The magnetization curve of the spin-3/2 XXZ comb with single-ion anisotropy

Each cell n ∈ ℤ has spins aₙ and bₙ of length 3/2 (ħ = 1), and

H = H₀ − h Sᶻ_total, with H₀ = Σₙ [−(aˣₙaˣₙ₊₁ + aʸₙaʸₙ₊₁) − 1.5 aᶻₙaᶻₙ₊₁ + 0.5 [aˣₙbˣₙ + aʸₙbʸₙ + (aᶻₙ)² + (bᶻₙ)²] + 0.75 aᶻₙbᶻₙ].

Bound M, the ground state's Sᶻ per cell, for h ≥ 0.

Bounds on energies, M and h are rounded outwards (lower ones down, upper ones up). Widths come from the printed bounds.

Let e(h) be the ground-state energy per cell. At h = 2.2, the translates of

K = −(aˣ₁aˣ₂ + aʸ₁aʸ₂) − 1.5 aᶻ₁aᶻ₂ + 0.25 (aˣ₁bˣ₁ + aʸ₁bʸ₁) + 0.25 (aˣ₂bˣ₂ + aʸ₂bʸ₂) + 0.375 aᶻ₁bᶻ₁ + 0.375 aᶻ₂bᶻ₂ + 0.25 (aᶻ₁)² + 0.25 (aᶻ₂)² + 0.25 (bᶻ₁)² + 0.25 (bᶻ₂)² − 1.1 aᶻ₁ − 1.1 aᶻ₂ − 1.1 bᶻ₁ − 1.1 bᶻ₂

add up to H. The lowest sectors of K begin at −5.782 for total Sᶻ = 3 (20 states), −6.1693 for 4 (10), −6.155 for 5 (4) and −6.0375 for 6 (1). So e(2.2) ≥ −6.170.

Below, L ≤ e comes in the same way from clusters of up to six spins, with optimized weights. These are separate certificates, which are not printed, and L(2.2) = −6.155 improves on the bound from K. A matrix-product state with ⟨H₀⟩ ≤ ε and magnetization m (both rounded safely) gives e ≤ U = ε − hm, rounded up. Reversing all spins shows that M ≥ 0 for h > 0. A ground state at h is a trial state at h′, so (h′ − h)M ≤ U(h) − L(h′), and the best h′ on each side gives the last column. A cluster certificate proves M = 3 for h > 2.436.

h | ε | m | U | L | proved M
0 | −3.0897 | 0.395 | −3.0897 | −3.154 | within ±0.74
0.2 | −3.0657 | 0.6348 | −3.1926 | −3.243 | 0.19 to 0.95
0.4 | −2.9944 | 0.8728 | −3.3435 | −3.382 | 0.50 to 1.07
0.6 | −2.9372 | 1 | −3.5372 | −3.58 | 0.77 to 1.12
0.8 | −2.9372 | 1 | −3.7372 | −3.78 | 0.88 to 1.24
1 | −2.772 | 1.1758 | −3.9478 | −3.984 | 0.94 to 1.49
1.2 | −2.4491 | 1.469 | −4.2119 | −4.245 | 1.13 to 1.77
1.4 | −2.0388 | 1.7843 | −4.5368 | −4.564 | 1.45 to 2.02
1.6 | −1.7242 | 2 | −4.9242 | −4.944 | 1.80 to 2.06
1.8 | −1.7242 | 2 | −5.3242 | −5.344 | 1.90 to 2.08
2 | −1.7242 | 2 | −5.7242 | −5.745 | 1.95 to 2.16
2.2 | −1.1643 | 2.2604 | −6.1371 | −6.155 | 1.98 to 2.57
2.4 | 0.1106 | 2.8133 | −6.6413 | −6.6494 | 2.43 to 2.99
2.6 | 0.5625 | 3 | −7.2375 | −7.2375 | 3

The trial states stay at m ≈ 1 (1/3 of saturation) from h = 0.6 to 0.8, but with U − L up to 0.0428 there, M is held only loosely. The trial state at h = 0.6 has, averaged over n, ⟨aᶻₙ⟩ = 1.366, ⟨bᶻₙ⟩ = −0.366, ⟨aˣₙaˣₙ₊₁ + aʸₙaʸₙ₊₁⟩ = 0.283, ⟨aᶻₙaᶻₙ₊₁⟩ = 1.872, ⟨aˣₙbˣₙ + aʸₙbʸₙ⟩ = −1.087, ⟨aᶻₙbᶻₙ⟩ = −0.589, ⟨(aᶻₙ)²⟩ = 1.995 and ⟨(bᶻₙ)²⟩ = 0.284.

The trial states stay at m ≈ 2 (2/3 of saturation) from h = 1.6 to 2, but with U − L up to 0.0208 there, M is held only loosely. The trial state at h = 1.6 has, averaged over n, ⟨aᶻₙ⟩ = 1.438, ⟨bᶻₙ⟩ = 0.562, ⟨aˣₙaˣₙ₊₁ + aʸₙaʸₙ₊₁⟩ = 0.121, ⟨aᶻₙaᶻₙ₊₁⟩ = 2.070, ⟨aˣₙbˣₙ + aʸₙbʸₙ⟩ = −0.657, ⟨aᶻₙbᶻₙ⟩ = 0.764, ⟨(aᶻₙ)²⟩ = 2.129 and ⟨(bᶻₙ)²⟩ = 0.386.

At h = 1.8, the rows 1.4 and 2.2 give (−4.564 + 5.3242)/0.4 ≤ M ≤ (−5.3242 + 6.155)/0.4. That interval depends on the cluster (a run of sites in the order a₁, b₁, a₂, …) as follows.

best of up to three clusters of each length, by the sum of both L | L(1.4) | L(2.2) | M(1.8) | width, as a part of saturation | time
a₁b₁a₂ | −4.61 | −6.246 | 1.78 to 2.31 | 18% | 0.1 s
a₁…b₂ | −4.583 | −6.17 | 1.85 to 2.12 | 9.0% | 0.1 s
a₁…a₃ | −4.575 | −6.168 | 1.87 to 2.11 | 8.0% | 0.6 s
first table (up to 6 spins) | −4.564 | −6.155 | 1.90 to 2.08 | 6.0% | 2 s

The rounded table can't prove an exactly flat plateau, but it limits how wide one can be. A state of magnetization M has ⟨H₀⟩ ≥ L + hM for every row of the first table. To be a ground state it must lie at or below every trial energy, which is possible only between the fields listed here for chosen values of M.

M | ⟨H₀⟩ ≥ | lowest h | highest h
0 | −3.154 | 0 | (−3.0657 + 3.154)/0.6348 ≤ 0.14
1 | −2.98 | (−2.98 + 3.0657)/(1 − 0.6348) ≥ 0.23 | (−2.4491 + 2.98)/(1.469 − 1) ≤ 1.14
2 | −1.744 | (−1.744 + 2.0388)/(2 − 1.7843) ≥ 1.36 | (−1.1643 + 1.744)/(2.2604 − 2) ≤ 2.23